Quantum free energy of a triple well at T = 2

With ħ and Boltzmann's constant 1, H = p²/2 + V on the whole line, and V = (1/4)x⁶ − (3/4)x⁴ + (45/64)x². Bound F = −T ln Z, where Z = tr e^(−H/T).

Bounds are rounded outwards (lower ones down, upper ones up), and the gaps between them come from the printed numbers, unless stated otherwise.

Take a Gaussian state centred at 0 with variances 3/5 in x and 2 in p. By Wick, ⟨x⁶⟩ = 81/25, ⟨x⁴⟩ = 27/25 and ⟨x²⟩ = 3/5, so ⟨H⟩ = 1 + 81/100 − 81/100 + 27/64 = 91/64. The variances' product is (n + ½)² = 6/5, and that Bose occupation n gives the entropy S = (n + 1)ln(n + 1) − n ln n ≈ 1.0540. Any state has ⟨H⟩ − TS ≥ F (Gibbs–Bogoliubov), so F ≤ −0.6861.

Oscillator states |n⟩ of frequency 7/4 have ⟨H⟩ ≈ 0.11662n³ − 0.19242n² + 1.1427n + 0.54218, whose lowest values are 0.542, 1.609, 2.991, 5.387, 9.498. By Peierls's inequality their Boltzmann factors sum to at most Z, so all those with n ≤ 39 together give F ≤ −0.8250.

From below, V = (91/192)x² − 121/216 + P with P = ((1/4)x² + 1/6)(x² − 11/6)² ≥ 0. Dropping P lowers every level, and leaves a harmonic well with floor −121/216 and ω² = 91/96. The floor plus T ln(2 sinh(ω/2T)), about −0.5602 − 1.4201, gives F ≥ −1.9803.

Golden–Thompson, tr e^(A+B) ≤ tr e^A e^B, puts F above its classical value: Z ≤ √(T/2π) ∫e^(−V/T). The first factor is 0.56419, and interval arithmetic puts the integral at most 3.0983, so F ≥ −1.1170. Keeping ω²x²/2 with the kinetic energy, for ω = 3/2, Mehler's kernel gives Z ≤ √(ω/(2π sinh(ω/T))) ∫exp((κx² − V)/T) with κ = ω²/2 − Tω tanh(ω/2T) ≈ 0.04993. The first factor is 0.5388, and with κ unrounded the integral is at most 3.173, so F ≥ −1.0726.

Jensen's inequality for paths about their centroid (Feynman–Hibbs) smears V with variance 1/(12T) = 1/24 into (1/4)x⁶ − (19/32)x⁴ + (137/256)x² + 473/18432. The same formula then bounds Z from below, with an integral of at least 2.9197, so F ≤ −0.9982. Binding paths to their centroid with frequency ω = 2 (Feynman–Kleinert) cuts the variance to v = (T/ω²)(u coth u − 1) ≈ 0.0409884, where u = ω/2T, and adds T ln(sinh u/u) − ω²v/2 ≈ 0.000673. The potential is then about 0.25x⁶ − 0.5963x⁴ + 0.5376x² + 0.02597. Unrounded, it gives an integral of at least 2.9215, so F ≤ −0.9994.

Another split, picked for its gap in a larger basis, is V = (429/64)x² − 20 + P with P = ((1/4)x² + 5/4)(x² − 4)². Now keep P, and let Π project on the harmonic well's lowest states. The levels of ΠHΠ bound F from above. Replacing P by the smaller PΠ(ΠPΠ)⁻¹ΠP (Bazley–Fox) bounds it from below, and changes only finitely many harmonic levels, so the rest sum exactly. Gaps are relative to the estimated mean energy above V's minimum, Δ ≈ 1.48.
states | F ≥ | F ≤ | gap/Δ | time
2 | −11.269 | 0.329 | 784% | <0.01 s
4 | −4.691 | −0.407 | 289% | <0.01 s
6 | −1.408 | −0.809 | 40% | <0.01 s
8 | −1.024 | −0.975 | 3.3% | <0.01 s
12 | −1.0054 | −1.0026 | 0.19% | <0.01 s
16 | −1.00468 | −1.00453 | 0.010% | <0.01 s
24 | −1.0046444 | −1.0046437 | 4.7×10⁻⁵% | <0.01 s
With 8 states the first levels lie in [0.435, 0.441], [1.431, 1.436], [2.83, 2.96], [4.84, 4.92], [6.80, 7.88]. With the first split, 12 states would leave an unrounded gap of 6.1% of Δ. That split's harmonic bound beats the first row's lower bound.

These are the bounds on F over a range of temperatures, with each simple method's parameters chosen anew.
T | harmonic: F ≥ | classical: F ≥ | Mehler: F ≥ | 24 states | Gaussian: F ≤ | Peierls: F ≤ | Hibbs: F ≤ | Kleinert: F ≤
8 | −14.991 | −11.684 | −11.657 | [−11.609, −11.606] | −10.329 | −10.997 | −11.606 | −11.606
4 | −5.767 | −4.061 | −4.024 | [−3.967, −3.966] | −3.317 | −3.628 | −3.964 | −3.964
2 | −1.981 | −1.117 | −1.073 | [−1.005, −1.004] | −0.686 | −0.825 | −0.998 | −0.999
1 | −0.487 | −0.075 | −0.025 | [0.052, 0.053] | 0.195 | 0.153 | 0.069 | 0.065
1/2 | 0.059 | 0.232 | 0.295 | [0.369, 0.370] | 0.434 | 0.427 | 0.402 | 0.391